Temple and Schur bounds for Fe₃ as a sulfide-bridged linear trimer

All 3 sites are Fe³⁺ (s = 5/2). H = Σ J Sᵢ·Sⱼ over 3 bonds (model values, cm⁻¹):
J = 250 on 1–3
J = 230 on 2–3
J = 170 on 1–2
Bound E(S), the lowest energy of total spin S, and find the ground state's spin.

Bounds are rounded outwards (lower ones down, upper ones up), and the squared elements w and the terms of Schur's sum are rounded up. Errors and differences come from the printed numbers.

With S(…) summing spins, H is H₀ = 170 S₁·S₂ + 230 S(1,2)·S₃ plus V = 20 S₁·S₃. If S(1,2) has spin a, H₀ has Kambe's levels ε = −30 a(a+1) + 115 S(S+1) − 2493.75. Also 20 S₁·S₃ ≥ −20×(5/2)×(5/2 + 1) = −175.

By Weyl, a sector's nth level is at least its nth ε − 175; ρ is this bound for n = 2. Its first Kambe state has ⟨H⟩ = η ≥ E, where each bond of V adds J × projection factors × the dot product of the groups it joins. V's squared elements w to other states follow from 6j symbols, and only nonzero ones are listed. Temple gives E ≥ η − Σw/(ρ − η) if η < ρ. The Schur complement gives E ≥ L if L < ρ and Σ w/(ε − 175 − L) ≤ η − L.

S = 3/2, 4 multiplets: a = 4 at ε = −2662.5, 3 at −2422.5, 2 at −2242.5, 1 at −2122.5.
  η = −2662.5 + 20×(1/2)×(−25/2) = −2787.5, and ρ = −2597.5.
  To a = 3 at −2422.5: w = 20²×75/28 < 1072
  Temple: E ≥ −2787.5 − 1072/190 ≥ −2793.15.
  Schur: L = −2792.99 works, as 1072/195.49 ≤ 5.484 ≤ 5.49.

S = 1/2, 2 multiplets: a = 3 at ε = −2767.5, 2 at −2587.5.
  η = −2767.5 + 20×(1/2)×(−10) = −2867.5, and ρ = −2762.5.
  To a = 2 at −2587.5: w = 20²×27/16 = 675
  Temple: E ≥ −2867.5 − 675/105 ≥ −2873.93.
  Schur: L = −2873.58 works, as 675/111.08 ≤ 6.077 ≤ 6.08.

Diagonalization certifies −2791.3432 ≤ E(3/2) ≤ −2791.3431. Errors from that upper end, relative to η − E ≈ −2787.5 + 2791.3431 = 3.8431, with Schur and Ritz keeping the lowest Kambe states exactly:
  Weyl: ≥ −2837.5 (1201%)
  Temple: ≥ −2793.15 (47%)
  1 state: ≥ −2792.99 (43%), ≤ −2787.5 (100%)
  2 states: ≥ −2791.365 (0.57%), ≤ −2791.275 (1.8%)
  3 states: ≥ −2791.3434 (<0.01%), ≤ −2791.3423 (0.021%)
Second-order perturbation theory, −2787.5 − 1072/240 ≈ −2791.97, is too low by 16% of η − E.

For other spins Weyl gives E(5/2) ≥ −2562.5 from a = 5, E(7/2) ≥ −1757.5 from a = 5, E(9/2) ≥ −722.5 from a = 5, and no less for the rest. So S = 1/2 is lowest, by between −2791.3432 + 2867.5 = 76.1568 and −2791.3431 + 2873.58 = 82.2369 cm⁻¹.